Density-matrix bounds for formyl fluoride (CHOF) as the orbital space grows

The model geometry is planar Cs, with these bond lengths in Å: C–F 1.33; C–O 1.18; C–H 1.11. Angles: O–C–F 123°, H–C–F 110°. H(M) is the Coulomb Hamiltonian of 10 electrons in the 5 highest filled orbitals of restricted Hartree–Fock/cc-pVDZ and the first M − 5 of their MP2 natural virtual orbitals, with 7 inner orbitals (7 a′) kept full. This finite model is defined by its integrals in double precision, and its lower bounds say nothing about the continuum.

Orbitals (Cs labels; main atomic weights; outer means beyond the valence shells):
1 (a″): π(C–F); F 2p 80%, C 2p 15%
2 (a′): mixed; O 2p 44%, F 2p 29%
3 (a′): mixed; F 2p 53%, O 2p 24%
4 (a″): mixed π; O 2p 63%, C 2p 20%
5 (a′): nonbonding; O 2p 75%, H 1s 11%
6 (a″): π*(C–O); C 2p 61%, O 2p 29%
7 (a′), 8 (a′): partly outer
9 (a′), 10 (a″): outer F p
11 (a′): outer

E(M) is its lowest singlet eigenvalue, in millihartree (mEh) from the Hartree–Fock determinant Φ, at −212.7625 hartree. How tight are the lower bounds at M = 6, 7, 8, 9, 10 and 11, and does a bound for one space hold in the next?

Energy bounds are rounded outwards (lower ones down, upper ones up), and the tabulated MP2, CCSD and CCSD(T) energies towards E. The gaps and percentages that follow come from the printed numbers, and are rounded up where marked ≤.

⟨H⟩ is linear in the one- and two-electron density matrices (the moments), so its minimum under conditions that every state obeys is a lower bound, here certified in interval arithmetic. The minimizing moments are called the optimum. With annihilators a, occupations n = a†a and their total N, ⟨B†B⟩ ≥ 0 for any linear combination B of monomials aa (D), a†a† (Q) or a†a (G). For aaa (T1) or a†aa (T2), the three-electron terms cancel in ⟨B†B + BB†⟩ ≥ 0. The moments are spin-invariant, and obey the sum rules ⟨X(N − 10)⟩ = ⟨XS_z⟩ = 0 for X = 1 or a†a.

The MP2 occupations of orbitals 6 to 11 are 0.042, 0.021, 0.016, 0.0095, 0.0085, 0.0049. Full CI gives the trial states Ψ, which are numerically exact.
M | determinants | totally symmetric singlet functions | distinct moments | E ≤
6 | C(6,5)² = 36 | 12 | 201 | −28.1339
7 | C(7,5)² = 441 | 104 | 353 | −55.4909
8 | C(8,5)² = 3,136 | 606 | 583 | −88.4837
9 | C(9,5)² = 15,876 | 2,688 | 918 | −102.734
10 | C(10,5)² = 63,504 | 9,772 | 1,358 | −127.97
11 | C(11,5)² = 213,444 | 30,632 | 1,969 | −135.20

Lower bounds, each with its gap over the correlation energy −E(M) and its seconds (– was not run):
M | DQ | DQG | DQG+T1 | DQG+T1+T2
6 | −28.1340 (≤ 0.00036%, 0.02) | −28.1340 (≤ 0.00036%, 0.05) | −28.1340 (≤ 0.00036%, 0.08) | −28.1340 (≤ 0.00036%, 0.4)
7 | −172.2 (210%, 0.04) | −56.814 (2.4%, 0.1) | −56.474 (1.8%, 0.2) | −55.5459 (0.099%, 1.5)
8 | −497 (462%, 0.1) | −91.73 (3.7%, 0.2) | −90.50 (2.3%, 0.5) | −88.6702 (0.21%, 4.3)
9 | −606 (490%, 0.4) | −108.66 (5.8%, 0.6) | −105.68 (2.9%, 1.4) | −102.997 (0.26%, 13)
10 | −921 (620%, 1.6) | −136.70 (6.8%, 1.9) | −131.89 (3.1%, 4.0) | –
11 | −1168 (764%, 2.5) | −147.43 (9.0%, 3.5) | −141.38 (4.6%, 8.6) | –
At M = 6 there are only two holes, for which Q is exact.

At M = 7 (moments are uncertified), the DQG optimum violates T1, for example on orbitals 3 [mixed], 4 [mixed π], 5 [nonbonding], 6 [π*(C–O)] and 7 [partly outer]. Take B₁ = a₇↓a₇↑a₃↑, B₂ = a₇↑a₆↑a₄↓, B₃ = a₇↓a₆↑a₄↑ and B₄ = a₇↓a₇↑a₅↑ (braces are anticommutators).
rounded mean of | Ψ | DQG
{B₁†, B₁} = n₃↑n₇↑n₇↓ + (1−n₃↑)(1−n₇↑)(1−n₇↓) = 1 − n₃↑ − n₇↑ − n₇↓ + n₃↑n₇↑ + n₃↑n₇↓ + n₇↑n₇↓ | 0.00376 | 0.00430
{B₂†, B₂} = n₄↓n₆↑n₇↑ + (1−n₄↓)(1−n₆↑)(1−n₇↑) | 0.00406 | 0.00423
{B₃†, B₃} = n₄↑n₆↑n₇↓ + (1−n₄↑)(1−n₆↑)(1−n₇↓) | 0.00033 | 0.00066
{B₄†, B₄} = n₅↑n₇↑n₇↓ + (1−n₅↑)(1−n₇↑)(1−n₇↓) | 0.00061 | 0.00036
{B₁†, B₂} = −[n₇↑ + (1−n₇↑)]a†₃↑a†₇↓a₆↑a₄↓ = −a†₃↑a†₇↓a₆↑a₄↓ | 0.00009 | 0.00004
{B₁†, B₃} = [n₇↓ + (1−n₇↓)]a†₃↑a†₇↑a₆↑a₄↑ = a†₃↑a†₇↑a₆↑a₄↑ | 0.00003 | −0.00001
{B₁†, B₄} = [n₇↑n₇↓ − (1−n₇↑)(1−n₇↓)]a†₃↑a₅↑ = −(1 − n₇↑ − n₇↓)a†₃↑a₅↑ | −0.00058 | −0.00080
{B₂†, B₃} = [n₆↑ + (1−n₆↑)]a†₄↓a†₇↑a₇↓a₄↑ = a†₄↓a†₇↑a₇↓a₄↑ | 0.00086 | 0.00084
{B₂†, B₄} = −[n₇↑ + (1−n₇↑)]a†₄↓a†₆↑a₇↓a₅↑ = −a†₄↓a†₆↑a₇↓a₅↑ | 0.00087 | 0.00097
{B₃†, B₄} = [n₇↓ + (1−n₇↓)]a†₄↑a†₆↑a₇↑a₅↑ = a†₄↑a†₆↑a₇↑a₅↑ | 0.00019 | 0.00000
For B = B₁ − B₂ + B₃ + 4B₄, the last column gives ⟨B†B + BB†⟩ = 0.00430 + 0.00423 + 0.00066 + 16×0.00036 − 2×0.00004 − 2×0.00001 − 8×0.00080 − 2×0.00084 − 8×0.00097 + 8×0.00000 = −0.00099, against 0.00599 in Ψ. Alone, this 4×4 block gives E ≥ −56.812, closing 0.2% of the gap.

At M = 7, the DQG optimum violates T2, for example on orbitals 1 [π(C–F)], 2, 3 [mixed], 5 [nonbonding], 6 [π*(C–O)] and 7 [partly outer]. Take B₁ = a†₆↓a₇↑a₃↑, B₂ = a†₁↓a₅↑a₂↑ and B₃ = a†₆↓a₇↑a₅↑, with {B₁†, B₂} = 0.
rounded mean of | Ψ | DQG
{B₁†, B₁} = n₃↑(1−n₆↓)n₇↑ + (1−n₃↑)n₆↓(1−n₇↑) = n₆↓ − n₃↑n₆↓ + n₃↑n₇↑ − n₆↓n₇↑ | 0.00553 | 0.00540
{B₂†, B₂} = (1−n₁↓)n₂↑n₅↑ + n₁↓(1−n₂↑)(1−n₅↑) | 0.00204 | 0.00231
{B₃†, B₃} = n₅↑(1−n₆↓)n₇↑ + (1−n₅↑)n₆↓(1−n₇↑) | 0.00074 | 0.00012
{B₁†, B₃} = [(1−n₆↓)n₇↑ − n₆↓(1−n₇↑)]a†₃↑a₅↑ = −(n₆↓ − n₇↑)a†₃↑a₅↑ | −0.00088 | −0.00099
{B₂†, B₃} = −[n₅↑ + (1−n₅↑)]a†₂↑a†₆↓a₇↑a₁↓ = −a†₂↑a†₆↓a₇↑a₁↓ | −0.00053 | −0.00063
For B = B₁ + B₂ + 4B₃, the last column gives ⟨B†B + BB†⟩ = 0.00540 + 0.00231 + 16×0.00012 − 8×0.00099 − 8×0.00063 = −0.00333, against 0.00813 in Ψ. Alone, this 3×3 block gives E ≥ −56.802, closing 0.9% of the gap.

At M = 8, the DQG optimum violates T1, for example on orbitals 2 [mixed], 5 [nonbonding] and 7, 8 [partly outer]. Take B₁ = a₈↑a₅↑a₂↑ and B₂ = a₇↑a₅↑a₂↑.
rounded mean of | Ψ | DQG
{B₁†, B₁} = n₂↑n₅↑n₈↑ + (1−n₂↑)(1−n₅↑)(1−n₈↑) = 1 − n₂↑ − n₅↑ − n₈↑ + n₂↑n₅↑ + n₂↑n₈↑ + n₅↑n₈↑ | 0.0027 | 0.0027
{B₂†, B₂} = n₂↑n₅↑n₇↑ + (1−n₂↑)(1−n₅↑)(1−n₇↑) | 0.0005 | 0.0000
{B₁†, B₂} = [n₂↑n₅↑ − (1−n₂↑)(1−n₅↑)]a†₈↑a₇↑ = −(1 − n₂↑ − n₅↑)a†₈↑a₇↑ | 0.0009 | 0.0012
In the last column B₂ has a mean square of about zero, which by Cauchy–Schwarz leaves no room for such a cross term. For B = B₁ − 2B₂, ⟨B†B + BB†⟩ = 0.0027 + 4×0.0000 − 4×0.0012 = −0.0021, against 0.0011 in Ψ. Alone, this 2×2 block gives E ≥ −91.65, closing 2.5% of the gap.

At M = 8, the DQG optimum violates T2, for example on orbitals 5 [nonbonding] and 7, 8 [partly outer]. Take B₁ = a†₇↓a₈↓a₅↑ and B₂ = a†₈↑a₇↑a₅↑.
rounded mean of | Ψ | DQG
{B₁†, B₁} = n₅↑(1−n₇↓)n₈↓ + (1−n₅↑)n₇↓(1−n₈↓) = n₇↓ − n₅↑n₇↓ + n₅↑n₈↓ − n₇↓n₈↓ | 0.00845 | 0.00852
{B₂†, B₂} = n₅↑n₇↑(1−n₈↑) + (1−n₅↑)(1−n₇↑)n₈↑ | 0.00102 | −0.00013
{B₁†, B₂} = [n₅↑ + (1−n₅↑)]a†₈↑a†₈↓a₇↓a₇↑ = a†₈↑a†₈↓a₇↓a₇↑ | 0.00120 | 0.00173
The last column's −0.00013 for B₂ is already impossible, and the cross term makes it worse. For B = B₁ − 3B₂, ⟨B†B + BB†⟩ = 0.00852 − 9×0.00013 − 6×0.00173 = −0.00303, against 0.01043 in Ψ. Alone, this 2×2 block gives E ≥ −91.69, closing 1.2% of the gap.

The best bounds enclose the fall in E at each step. The last two columns name the first trial state that lies below the smaller space's lower bound.
step | at least | at most | undercuts DQG | undercuts DQ
6 → 7 | −28.1340 − (−55.4909) = 27.3569 | −28.1339 − (−55.5459) = 27.412 | M = 7 | M = 7
7 → 8 | −55.5459 − (−88.4837) = 32.9378 | −55.4909 − (−88.6702) = 33.1793 | M = 8 | none here
8 → 9 | −88.6702 − (−102.734) = 14.0638 | −88.4837 − (−102.997) = 14.5133 | M = 9 | none here
9 → 10 | −102.997 − (−127.97) = 24.973 | −102.734 − (−131.89) = 29.156 | M = 10 | none here
10 → 11 | −131.89 − (−135.20) = 3.31 | −127.97 − (−141.38) = 13.41 | none here | none here
So a bound does not carry over: the best one for M = 6, 7, 8, 9 or 10 is provably false in the next space.

Floating-point approximations, and the side of E(M) on which the bounds put them:
M | MP2 | CCSD | CCSD(T)
6 | −17.8 above | −28.1340 undecided | −28.1340 undecided
7 | −46.0 above | −55.00 above | −55.324 above
8 | −85.5 above | −87.57 above | −88.03 above
9 | −97.5 above | −101.52 above | −102.24 above
10 | −120.4 above | −126.75 above | −127.40 above
11 | −127.2 above | −133.77 above | −134.61 above
With all 35 virtual orbitals, MP2 gives −229.8.